An SU(N) antiferromagnet on a graph of nine sites and ten bonds

Each site has one of N colours A, B, …, and Pᵢⱼ swaps two sites. Enclose the lowest eigenvalue E₀ of
  (a) H = P₁₂ + 2P₂₃ + P₃₄ + P₃₅ + P₄₅ + P₅₆ + P₅₇ + P₆₇ + 2P₇₈ + P₈₉, with N = 3
  (b) H = 4P₁₂ + 2P₂₃ + 4P₃₄ + 3P₃₅ + 2P₄₅ + 2P₅₆ + 3P₅₇ + 4P₆₇ + 2P₇₈ + 4P₈₉, with N = 3
  (c) H = P₁₂ + P₂₃ + P₃₄ + P₃₅ + 4P₄₅ + 4P₅₆ + P₅₇ + P₆₇ + P₇₈ + P₈₉, with N = 3
  (d) H = P₁₂ + P₂₃ + P₃₄ + P₃₅ + 3P₄₅ + 3P₅₆ + P₅₇ + P₆₇ + P₇₈ + P₈₉, with N = 3

Bounds are rounded outwards (lower ones down, upper ones up). Percentages come from the rounded numbers as printed.

(a) Each swap is ±1, so E₀ ≥ −12. A group of sites is classified by Young diagrams of at most N rows, written by their row lengths. The sum of the swaps of a new site with the group equals the content of the new box, its column minus its row (Jucys and Murphy). Too few colours forbid the lowest contents. Split H into the left sides of
  P₂₃ + P₃₄ + P₃₅ ≥ −2: site 3's box has content at least 1 − N = −2
  P₄₅ + P₅₆ + P₅₇ ≥ −2: site 5's box has content at least −2
  P₁₂ + P₂₃ + P₆₇ + 2P₇₈ + P₈₉ ≥ −6
The shared terms add up: 1 + 1 = 2 for P₂₃. So E₀ ≥ −10.

For an upper bound, take the antisymmetric states of colours ABC on sites 1, 2 and 3; ABC on sites 4, 5 and 6; ABC on sites 7, 8 and 9. A swap is −1 within a group, and between groups its mean is the chance that the two colours agree. So ⟨H⟩ = −1 + 2·(−1) + 1/3 + 1/3 − 1 − 1 + 1/3 + 1/3 + 2·(−1) − 1 = −20/3 ≤ −6.6666.

Hence −10 ≤ E₀ ≤ −6.6666, a gap of 31% of the trial energy's depth below the spectrum's mean (at 4).

(b) Each swap is ±1, so E₀ ≥ −30. Split H into the left sides of
  2(P₂₃ + P₃₄ + P₃₅) ≥ −4: site 3's box has content at least −2
  P₃₅ + P₄₅ + P₅₆ ≥ −2: site 5's box has content at least −2
  P₄₅ + P₅₆ + P₅₇ ≥ −2: site 5's box has content at least −2
  2(P₅₇ + P₆₇ + P₇₈) ≥ −4: site 7's box has content at least −2
  4P₁₂ + 2P₃₄ + 2P₆₇ + 4P₈₉ ≥ −12
Here 2 + 2 = 4 for P₃₄, P₆₇; 2 + 1 = 3 for P₃₅; 1 + 1 = 2 for P₄₅, P₅₆; 1 + 2 = 3 for P₅₇. So E₀ ≥ −24.

For an upper bound, take the antisymmetric states of colours AB on sites 1 and 2; ABC on sites 3, 4 and 5; AB on sites 6 and 7; AC on sites 8 and 9. So ⟨H⟩ = 4·(−1) + 2·(1/3) + 4·(−1) + 3·(−1) + 2·(−1) + 2·(1/3) + 3·(1/3) + 4·(−1) + 2·(1/4) + 4·(−1) = −109/6 ≤ −18.1666.

Hence −24 ≤ E₀ ≤ −18.1666, a gap of 21% of the trial energy's depth below the spectrum's mean (at 10).

(c) Each swap is ±1, so E₀ ≥ −16. Split H into the left sides of
  P₃₅ + P₄₅ + P₅₆ ≥ −2: site 5's box has content at least −2
  P₄₅ + P₅₆ + P₅₇ ≥ −2: site 5's box has content at least −2
  P₁₂ + P₂₃ + P₃₄ + 2P₄₅ + 2P₅₆ + P₆₇ + P₇₈ + P₈₉ ≥ −10
Here 2 + 1 + 1 = 4 for P₄₅, P₅₆. So E₀ ≥ −14.

For an upper bound, take the antisymmetric states of colours ABC on sites 1, 2 and 3; ABC on sites 4, 5 and 6; ABC on sites 7, 8 and 9. So ⟨H⟩ = −1 − 1 + 1/3 + 1/3 + 4·(−1) + 4·(−1) + 1/3 + 1/3 − 1 − 1 = −32/3 ≤ −10.6666.

Hence −14 ≤ E₀ ≤ −10.6666, a gap of 21% of the trial energy's depth below the spectrum's mean (at 16/3).

(d) Each swap is ±1, so E₀ ≥ −14. Split H into the left sides of
  P₃₅ + P₄₅ + P₅₆ ≥ −2: site 5's box has content at least −2
  P₄₅ + P₅₆ + P₅₇ ≥ −2: site 5's box has content at least −2
  P₁₂ + P₂₃ + P₃₄ + P₄₅ + P₅₆ + P₆₇ + P₇₈ + P₈₉ ≥ −8
Here 1 + 1 + 1 = 3 for P₄₅, P₅₆. So E₀ ≥ −12.

For an upper bound, take the antisymmetric states of colours ABC on sites 1, 2 and 3; ABC on sites 4, 5 and 6; ABC on sites 7, 8 and 9. So ⟨H⟩ = −1 − 1 + 1/3 + 1/3 + 3·(−1) + 3·(−1) + 1/3 + 1/3 − 1 − 1 = −26/3 ≤ −8.6666.

Hence −12 ≤ E₀ ≤ −8.6666, a gap of 25% of the trial energy's depth below the spectrum's mean (at 14/3).